Glauber dynamics of a lattice gas on the ruby lattice 3.4.6.4

Every site of the ruby lattice 3.4.6.4 (each site has 2 hexagon bonds and 2 triangle bonds) has a particle (●) or none (○). A configuration's weight has a factor 1/4 per hexagon bond with both ends occupied, 2 per triangle bond with both ends occupied and 1/5 per particle. At rate 1 each site is redrawn given the rest. Bound the generator's least nonzero decay rate Δ, for all large periodic systems whose sides are multiples of 6 cells.

All bounds and ranges are rounded outwards (lower limits down, upper ones up). The percentage width comes from the printed bounds.

Dobrushin's bound. A one-site difference between two coupled copies heals at rate 1. It spreads to a neighbour no faster than its influence, the total variation by which it changes that neighbour's law. So Δ ≥ 1 − Σ influence. Throughout, outside neighbours are treated as independent, even if shared or adjacent, which only adds cases. A site's law, as one neighbour (the partner) changes, with one row for each value of its odds:
other neighbours | odds ●:○ without the partner | P(●) if the partner is ●, ○ | influence
hexagon bond:
hexagon ●, triangle ●● | 1:5 | 1/21, 1/6 | 5/42
hexagon ●, triangle ●○ | 1:10 | 1/41, 1/11 | 30/451
hexagon ●, triangle ○○ | 1:20 | 1/81, 1/21 | 20/567
hexagon ○, triangle ●● | 4:5 | 1/6, 4/9 | 5/18
hexagon ○, triangle ●○ | 2:5 | 1/11, 2/7 | 15/77
triangle bond:
hexagon ●●, triangle ● | 1:40 | 1/21, 1/41 | 20/861
hexagon ●●, triangle ○ | 1:80 | 1/41, 1/81 | 40/3321
hexagon ●○, triangle ● | 1:10 | 1/6, 1/11 | 5/66
hexagon ●○, triangle ○ | 1:20 | 1/11, 1/21 | 10/231
hexagon ○○, triangle ● | 2:5 | 4/9, 2/7 | 10/63
hexagon ○○, triangle ○ | 1:5 | 2/7, 1/6 | 5/42
Here 1 − (2·5/18 + 2·10/63) gives Δ ≥ 8/63.

Pairs. Minus the generator is a sum H of projectors hₓ = 1 − (conditional average over site x), which commute unless adjacent, so H² ≥ H + Σ{h,h′} over bonds. Also {h,h′} ≥ −c(h + h′), with c the two sites' maximal correlation given the rest. The largest distinct values:
bond | their odds without each other | joint weights | c²
hexagon | 4:5, 4:5 | [[4,20], [20,25]] | 300²/(24·45·24·45) = 25/324
triangle | 2:5, 2:5 | [[8,10], [10,25]] | 100²/(18·35·18·35) = 100/3969
So the largest c on each bond equals the largest influence, and this gains nothing on Dobrushin.

The coefficient of h may depend on the other sites, which h leaves alone. An exact check shows {h,h′} + ah + a′h′ ≥ 0 with these a, listed by the site's odds without its partner, for partner ●, ○:
hexagon bond: 1:5 → 0.31, 0.11; 1:10 → 0.31, 0.07; 1:20 → 0.18, 0.04; 4:5 → 0.52, 0.21; 2:5 → 0.44, 0.17
triangle bond: 1:40 → −0.02, 0.05; 1:80 → −0.1, 0.11; 2:5 → 0.08, 0.23; 1:10 → −0.02, 0.14; 1:20 → −0.06, 0.12; 1:5 → 0.02, 0.18
Over its bonds, a site's a add up, for example, to 2·0.31 − 2·0.02 = 0.58 amid hexagon ●●, triangle ●●; 0.11 + 0.52 − 2·0.02 = 0.59 amid hexagon ●○, triangle ●●; 0.07 + 0.44 + 0.14 − 0.06 = 0.59 amid hexagon ●○, triangle ●○; 0.31 + 0.04 + 2·0.12 = 0.59 amid hexagon ●○, triangle ○○; 2·0.21 + 2·0.08 = 0.58 amid hexagon ○○, triangle ●●; 2·0.17 + 0.23 + 0.02 = 0.59 amid hexagon ○○, triangle ●○; 2·0.11 + 2·0.18 = 0.58 amid hexagon ○○, triangle ○○. The largest possible sum is 0.59, so Δ ≥ 0.41.

Clusters. A semidefinite program shares the products in H² among the bonds and the connected sets of k sites, so that each set's Σb{h,h′} + Σah is ≥ 0 for every boundary. Then Δ ≥ 1 − Σa, summed over the sets that contain a site.
k | shapes | boundary cases | Δ ≥ (each a constant) | Δ ≥ (each a depends on the neighbours) | unknowns in the latter | seconds
2 | 2 | 36 | 0.126 | 0.435 | 22 | 0.06
3 | 3 | 211 | 0.245 | 0.471 | 94 | 0.5
4 | 7 | 1342 | 0.353 | 0.495 | 261 | 25
Without the positive products of non-neighbours, k = 4 gives 0.483.

Upper bound. Δ ≤ ⟨H²⟩/⟨H⟩ for any test function. Take Σεₓuₓ, with u = 1, 0 on ●, ○ and ε changing sign across hexagon bonds only. With dₓ = hₓuₓ, the ratio is 1 + 2Σ_bonds Re(ε*ε′)⟨dd′⟩/Σ_sites |ε|²⟨d²⟩. Each average lies between its extremes over all boundary conditions of a surrounding patch:
patch | ⟨d²⟩ | ⟨dd′⟩ hexagon | ⟨dd′⟩ triangle | Δ ≤
8 sites (0.03 s) | 0.099 to 0.157 | 0.0082 to 0.0201 | −0.0195 to −0.0071 | 0.806
10 sites (0.04 s) | 0.109 to 0.151 | 0.0102 to 0.02 | −0.0194 to −0.0102 | 0.730
14 sites (0.07 s) | 0.12 to 0.142 | 0.0135 to 0.0199 | −0.0178 to −0.0125 | 0.634
20 sites (1 s) | 0.124 to 0.136 | 0.0151 to 0.0176 | −0.0154 to −0.0126 | 0.593
Per cell, the last is 1 + (−12·0.0151 − 12·0.0126)/(6·0.136). So 0.495 ≤ Δ ≤ 0.593, a width of 17% of the upper bound.